A ground-state bootstrap for a spin-½ chain with XXX, ZZ and Z terms

Each site n ∈ ℤ has a spin ½, with Pauli matrices Xₙ, Yₙ, Zₙ, and

H = Σₙ [−XₙXₙ₊₁Xₙ₊₂ − 2 ZₙZₙ₊₁ − 0.5 Zₙ].

Without a trial state, bound ⟨Zₙ⟩ and the energy per site, e, in every translation-invariant ground state.

Bounds are rounded outwards (lower ones down, upper ones up). Widths and percentages come from the printed bounds.

A ground state is stationary and no local operator A can lower its energy, so ⟨[H, A]⟩ = 0 and ⟨A†[H, A]⟩ ≥ 0. Here

[H, Xₙ] = 2i(−0.5Yₙ − 2Zₙ₋₁Yₙ − 2YₙZₙ₊₁),
[H, Yₙ] = 2i(0.5Xₙ + 2Zₙ₋₁Xₙ + 2XₙZₙ₊₁ − Xₙ₋₂Xₙ₋₁Zₙ − Xₙ₋₁ZₙXₙ₊₁ − ZₙXₙ₊₁Xₙ₊₂),
[H, Zₙ] = 2i(Xₙ₋₂Xₙ₋₁Yₙ + Xₙ₋₁YₙXₙ₊₁ + YₙXₙ₊₁Xₙ₊₂).

A semidefinite program over locally translation-invariant density matrices on four spins gives only ⟨Zₙ⟩ ≥ −1. Each line adds one equation, or the real part of one inequality, rescaled and with its strings translated to the origin. It was picked for its gain and brevity, from up to 12 violated ones tried at that step. Its value at the previous optimum and the program's new bound follow. Any last steps that gained almost nothing are left out.
- A = X₁Y₂X₃: ⟨2Z₁ − X₁X₂X₃ + X₁Y₂Y₃ + Y₁Y₂X₃ + 2X₁Z₂X₄ + 2X₁Z₃X₄ + 4X₁Y₂Y₃Z₄ + 4Z₁Y₂Y₃X₄⟩ = 0 (was −2.00), and now ⟨Zₙ⟩ ≥ −0.951.

Starting afresh from ⟨Zₙ⟩ ≤ 1:
- A = X₁Y₂X₃: ⟨2Z₁ − X₁X₂X₃ + X₁Y₂Y₃ + Y₁Y₂X₃ + 2X₁Z₂X₄ + 2X₁Z₃X₄ + 4X₁Y₂Y₃Z₄ + 4Z₁Y₂Y₃X₄⟩ = 0 (was 2.00), and now ⟨Zₙ⟩ ≤ 0.974.

Starting afresh from e ≤ 2.239:
- A = X₁ + iY₁Z₂: ⟨4Z₁Z₂ − 2Z₁Z₃ + X₁X₂X₃⟩ ≥ 2 (was −5.61), and now e ≤ 0.001.
- A = X₁X₂ − Y₁Y₂: ⟨2Z₁ + 4Z₁Z₂ + 4Z₁Z₃ + X₁X₂X₃⟩ ≥ 0 (was −4.00), and now e ≤ −0.599.
- A = X₁X₂ − 2iX₁Y₂ − 2iY₁X₂: ⟨33Z₁ + 40Z₁Z₂ + 32Z₁Z₃ + 24X₁X₂X₃ − 8X₁Y₂Y₃ − 8Y₁Y₂X₃ + 16Z₁Z₂Z₃⟩ ≥ −4 (was −10.00), and now e ≤ −0.628.

The state may be averaged over complex conjugation and over the Pauli strings that commute with H, which settles many equations. With the remaining ones that fit the window (for single strings A within it), and the inequalities of all A on k adjacent spins, the bounds are as follows. Widths are those of e, relative to the estimate |e| ≈ 2.59151 from the trial state below.

spins | k | equations | ⟨Zₙ⟩ | e | width / |e| | time
3 | 1 | 0 | −1 to 1 | −3.119 to 0.032 | 122% | 0.07 s
4 | 2 | 1 | −0.949 to 0.974 | −2.611 to −0.783 | 71% | 0.09 s
5 | 3 | 4 | −0.859 to 0.957 | −2.6014 to −1.416 | 46% | 0.4 s
6 | 4 | 28 | −0.795 to 0.954 | −2.6014 to −1.663 | 36% | 6 s

A matrix-product state of bond dimension 32 has ⟨Zₙ⟩ = 0.9495 and proves e ≤ −2.59151. On six spins:

conditions | ⟨Zₙ⟩
equations only | −0.841 to 0.955
equations, k = 1 | −0.841 to 0.955
equations, k = 2 | −0.841 to 0.955
equations, k = 3 | −0.837 to 0.955
equations, k = 4 | −0.795 to 0.954
e ≤ −2.59151 only | 0.852 to 0.968
equations, k = 4, e ≤ −2.59151 | 0.904 to 0.950

The interval from commutators, of width 1.749, is 15 times wider than the one from the trial energy, of width 0.116. On six spins positivity alone gives e ≥ −2.6014, and commutators add nothing to these digits. Without a trial state, the best bounds are −0.795 ≤ ⟨Zₙ⟩ ≤ 0.954 and −2.6014 ≤ e ≤ −1.663. They come from the first table's row for six spins. The programs' certificates are not printed.